Glauber dynamics of the Ising antiferromagnet in a field on the ruby lattice 3.4.6.4

Every site of the ruby lattice 3.4.6.4 (each site has 2 hexagon bonds and 2 triangle bonds) has a spin + or −. A configuration's weight has a factor 4/5 per hexagon bond with equal spins, 1/2 per triangle bond with equal spins and 5 per +. At rate 1 each site is redrawn given the rest. Bound the generator's least nonzero decay rate Δ, for all large periodic systems whose sides are multiples of 6 cells.

All bounds and ranges are rounded outwards (lower limits down, upper ones up). The percentage width comes from the printed bounds.

Dobrushin's bound. A one-site difference between two coupled copies heals at rate 1. It spreads to a neighbour no faster than its influence, the total variation by which it changes that neighbour's law. So Δ ≥ 1 − Σ influence. Throughout, outside neighbours are treated as independent, even if shared or adjacent, which only adds cases. A site's law, as one neighbour (the partner) changes, with one row for each value of its odds:
other neighbours | odds +:− without the partner | P(+) if the partner is +, − | influence
hexagon bond:
hexagon +, triangle ++ | 1:1 | 4/9, 5/9 | 1/9
hexagon +, triangle +− | 4:1 | 16/21, 5/6 | 1/14
hexagon +, triangle −− | 16:1 | 64/69, 20/21 | 4/161
hexagon −, triangle ++ | 25:16 | 5/9, 125/189 | 20/189
hexagon −, triangle +− | 25:4 | 5/6, 125/141 | 5/94
hexagon −, triangle −− | 25:1 | 20/21, 125/129 | 5/301
triangle bond:
hexagon ++, triangle + | 8:5 | 4/9, 16/21 | 20/63
hexagon ++, triangle − | 32:5 | 16/21, 64/69 | 80/483
hexagon +−, triangle + | 5:2 | 5/9, 5/6 | 5/18
hexagon +−, triangle − | 10:1 | 5/6, 20/21 | 5/42
hexagon −−, triangle + | 125:32 | 125/189, 125/141 | 2000/8883
hexagon −−, triangle − | 125:8 | 125/141, 125/129 | 500/6063
Here 1 − (2·1/9 + 2·20/63) gives Δ ≥ 1/7.

Pairs. Minus the generator is a sum H of projectors hₓ = 1 − (conditional average over site x), which commute unless adjacent, so H² ≥ H + Σ{h,h′} over bonds. Also {h,h′} ≥ −c(h + h′), with c the two sites' maximal correlation given the rest. The largest distinct values:
bond | their odds without each other | joint weights | c²
hexagon | 1:1, 1:1 | [[4,5], [5,4]] | 9²/(9·9·9·9) = 1/81
triangle | 8:5, 8:5 | [[64,80], [80,25]] | 4800²/(144·105·144·105) = 400/3969
So the largest c on each bond equals the largest influence, and this gains nothing on Dobrushin.

The coefficient of h may depend on the other sites, which h leaves alone. An exact check shows {h,h′} + ah + a′h′ ≥ 0 with these a, listed by the site's odds without its partner, for partner +, −:
hexagon bond: 1:1 → 0.08, 0.15; 4:1 → 0.07, 0.12; 16:1 → 0.03, 0.05; 25:16 → 0.09, 0.15; 25:4 → 0.05, 0.11; 25:1 → 0.02, 0.04
triangle bond: 8:5 → 0.27, 0.42; 32:5 → 0.16, 0.33; 10:1 → 0.11, 0.32; 125:32 → 0.2, 0.4; 125:8 → 0.08, 0.31; 5:2 → 0.24, 0.43
Over its bonds, a site's a add up, for example, to 2·0.08 + 2·0.27 = 0.7 amid hexagon ++, triangle ++; 2·0.07 + 0.42 + 0.16 = 0.72 amid hexagon ++, triangle +−; 0.15 + 0.09 + 2·0.24 = 0.72 amid hexagon +−, triangle ++; 0.12 + 0.05 + 0.11 + 0.43 = 0.71 amid hexagon +−, triangle +−; 2·0.03 + 2·0.33 = 0.72 amid hexagon ++, triangle −−; 2·0.15 + 2·0.2 = 0.7 amid hexagon −−, triangle ++; 2·0.11 + 0.4 + 0.08 = 0.7 amid hexagon −−, triangle +−. The largest possible sum is 0.72, so Δ ≥ 0.28.

Clusters. A semidefinite program shares the products in H² among the bonds and the connected sets of k sites, so that each set's Σb{h,h′} + Σah is ≥ 0 for every boundary. Then Δ ≥ 1 − Σa, summed over the sets that contain a site.
k | shapes | boundary cases | Δ ≥ (each a constant) | Δ ≥ (each a depends on the neighbours) | unknowns in the latter | seconds
2 | 2 | 42 | 0.142 | 0.309 | 24 | 0.05
3 | 3 | 259 | 0.478 | 0.539 | 100 | 0.5
4 | 7 | 1645 | 0.508 | 0.548 | 273 | 19
Without the positive products of non-neighbours, k = 4 gives 0.543.

Upper bound. Δ ≤ ⟨H²⟩/⟨H⟩ for any test function. Take Σεₓuₓ, with u = 1, −1 on +, − and ε having phases in multiples of π/3 whose differences have mean cosine −1 on hexagon bonds and −1/2 on triangle bonds (averaging over the pattern's symmetric images gives every such bond that mean). With dₓ = hₓuₓ, the ratio is 1 + 2Σ_bonds Re(ε*ε′)⟨dd′⟩/Σ_sites |ε|²⟨d²⟩. Each average lies between its extremes over all boundary conditions of a surrounding patch:
patch | ⟨d²⟩ | ⟨dd′⟩ hexagon | ⟨dd′⟩ triangle | Δ ≤
8 sites (0.02 s) | 0.694 to 0.824 | 0.0528 to 0.0753 | 0.167 to 0.23 | 0.670
10 sites (0.02 s) | 0.713 to 0.802 | 0.0537 to 0.0721 | 0.171 to 0.214 | 0.653
14 sites (0.04 s) | 0.722 to 0.764 | 0.0571 to 0.0659 | 0.183 to 0.199 | 0.611
20 sites (0.6 s) | 0.738 to 0.758 | 0.058 to 0.0622 | 0.185 to 0.196 | 0.603
Per cell, the last is 1 + (−12·0.058 − 6·0.185)/(6·0.758). So 0.548 ≤ Δ ≤ 0.603, a width of 9.1% of the upper bound.